A one-dimensional complex ABCD with contact forces

The real line holds one particle A of mass 9 and charge −1, one particle B of mass 9 and charge 1, one particle C of mass 2 and charge 1 and one particle D of mass 2 and charge 4. H = Σpᵢ²/2mᵢ + Σgᵢⱼδ(xᵢ − xⱼ) over six pairs (ħ = 1), with the charges' products g(AB) = −1, g(AC) = −1, g(AD) = −4, g(BC) = 1, g(BD) = 4 and g(CD) = 4. Is ABCD stable, and where is the bottom E of its spectrum?

Decimal bounds are rounded outwards (lower ones down, upper ones up). Percentages come from the printed bounds.

A pair of reduced mass μ has the cusp exp(−κ|x|), with κ = −μg: κ(AB) = 1 × 9/2 = 9/2, κ(AC) = 1 × 18/11 = 18/11, κ(AD) = 4 × 18/11 = 72/11, κ(BC) = −1 × 18/11 = −18/11, κ(BD) = −4 × 18/11 = −72/11 and κ(CD) = −4 × 1 = −4. So AB is bound at −½ × 9/2 × 1 = −9/4, AC is bound at −½ × 18/11 × 1 = −9/11 and AD is bound at −½ × 72/11 × 4 = −144/11.

Hall–Post: the internal kinetic energy is the sum of the pairs' relative ones with weights (mᵢ + mⱼ)/22, and each weight divides that pair's energy. Dropping the BC, BD and CD repulsion leaves E ≥ −(9/4)/(9/11) − (9/11)/(1/2) − (144/11)/(1/2) = −1345/44 ≥ −30.5682.

Barta: E is at least the least Hψ/ψ of any positive ψ. The product ψ of the six cusps cancels every δ, and decays in each gap at the rate a = Σκ of the pairs spanning it. With vᵢ = −∂ᵢ ln ψ/mᵢ, the twelve orderings up to reflection have
ordering | a | v | Hψ/ψ = −Σ½mv²
ABCD | 279/22, 0, −4 | −31/22, 31/22, 2, −2 | −12521/484
ABDC | 279/22, 0, −4 | −31/22, 31/22, 2, −2 | −12521/484
ACBD | 279/22, 119/22, −4 | −31/22, 40/11, 23/22, −2 | −15041/484
ACDB | 279/22, 119/22, −81/22 | −31/22, 40/11, 50/11, −9/22 | −21089/484
ADBC | 279/22, −97/22, −4 | −31/22, 94/11, −1/22, −2 | −41609/484
ADCB | 279/22, −97/22, −81/22 | −31/22, 94/11, −4/11, −9/22 | −40097/484
BACD | −81/22, 0, −4 | 9/22, −9/22, 2, −2 | −4601/484
BADC | −81/22, 0, −4 | 9/22, −9/22, 2, −2 | −4601/484
BCAD | −81/22, −97/22, −4 | 9/22, 4/11, −1/22, −2 | −2369/484
BDAC | −81/22, 119/22, −4 | 9/22, −50/11, 23/22, −2 | −14681/484
CABD | −4, 119/22, −4 | 2, −23/22, 23/22, −2 | −8633/484
CBAD | −4, −97/22, −4 | 2, 1/22, −1/22, −2 | −3881/484
The least value, in ADBC, proves E ≥ −41609/484 ≥ −85.9691. The rate between AD and BC is −97/22, so ψ is not normalizable and is no trial state.

The v need not be a gradient. Squaring ∂ᵢ + mᵢvᵢ proves E ≥ −max Σ½mv² whenever the separation speeds of two neighbours, before and after their exchange, add up to at least −2g: 2 for AB, 2 for AC, 8 for AD, −2 for BC, −8 for BD and −8 for CD. The optimum rounds to this, with v reversed and negated in mirror images.
ordering | v | Σ½mv²
ABCD | −0.99, 0.63, 1.69, −0.09 | 9.0607
ABDC | −1.21, 1.21, 0, 0 | 13.1769
ACBD | −0.83, 2.62, 0.27, −0.07 | 10.2974
ACDB | −0.63, 2.58, 0.37, −0.03 | 8.5834
ADBC | −0.73, 3.29, 0, 0 | 13.22215
ADCB | −0.73, 3.27, −0.01, 0 | 13.09105
BACD | −0.67, −0.02, 2.87, 0.28 | 10.33715
BADC | −0.17, −0.59, 3.39, 0 | 13.1886
BCAD | 0, −0.09, −0.71, 3.29 | 13.10065
BDAC | 0, −3.29, 0.73, 0 | 13.22215
CABD | 0, −1.21, 1.21, 0 | 13.1769
CBAD | 0, −0.17, −0.59, 3.39 | 13.1886
In ADBC, for instance, AD has 4.02 + 3.98 = 8 with DABC, DB has −3.29 − 1.21 = −4.5 with ABDC and BC has 0 + 0.01 = 0.01 with ADCB. Hence E ≥ −13.22215.

For an upper bound, let the rate in a gap depend freely on the two groups that it separates: a = 6.6 for A–BCD, 0.01 for B–ACD, 0.01 for C–ABD, 6.5 for D–ABC, 6.6 for AB–CD, 6.6 for AC–BD and 0.01 for AD–BC.
ordering | probability | v | Σ½mv² | contacts Σga
ABCD | under 0.0001 | −11/15, 0, 0.05, 3.25 | 12.99 | −6.6 + 6.6 + 26 = 26
ABDC | 0.0003 | −11/15, 0, 3.295, 0.005 | 13.28 | −6.6 + 26.4 + 0.04 = 19.84
ACBD | under 0.0001 | −11/15, 0, 1/90, 3.25 | 12.98 | −6.6 + 6.6 + 26 = 26
ACDB | 0.0003 | −11/15, 0, 3.295, 1/900 | 13.28 | −6.6 + 26.4 + 0.04 = 19.84
ADBC | 0.1656 | −11/15, 3.295, 0, 0.005 | 13.28 | −26.4 + 0.04 + 0.01 = −26.35
ADCB | 0.1656 | −11/15, 3.295, 0, 1/900 | 13.28 | −26.4 + 0.04 + 0.01 = −26.35
BACD | 0.0003 | −1/900, −659/900, 0.05, 3.25 | 12.98 | −0.01 − 6.6 + 26 = 19.39
BADC | 0.1656 | −1/900, −659/900, 3.295, 0.005 | 13.27 | −0.01 − 26.4 + 0.04 = −26.37
BCAD | 0.1682 | −1/900, 0, −649/900, 3.25 | 12.90 | 0.01 − 0.01 − 26 = −26
BDAC | 0.1656 | −1/900, −3.295, 659/900, 0.005 | 13.27 | 0.04 − 26.4 − 0.01 = −26.37
CABD | 0.0003 | −0.005, −659/900, 1/90, 3.25 | 12.98 | −0.01 − 6.6 + 26 = 19.39
CBAD | 0.1682 | −0.005, 0, −649/900, 3.25 | 12.90 | 0.01 − 0.01 − 26 = −26
The unrounded entries give E ≤ −13.0438, and sums of 3, 8 and 24 such functions give −13.0704, −13.0797 and −13.0883 (0.64 s).

Against E ≤ −144/11, the energy of separated fragments, relative gaps are 134% for Hall–Post, 557% for Barta and 0.86% for the unrounded v, whose bound is −13.2038 (20 ms). Dropping the BC repulsion costs less than 0.002. Dropping the BD repulsion lowers that to −15.529. Dropping the CD repulsion lowers that to −14.030.

The same bound on the fragments gives thresholds of at least −13.2038 for C + ABD, at least −13.0910 for B + ACD, −144/11 for AD + BC, at least −2.4945 for D + ABC, −9/4 for AB + CD, −9/11 for AC + BD and 0 for A + BCD. The upper bound is not below the value for C + ABD, so stability is left open.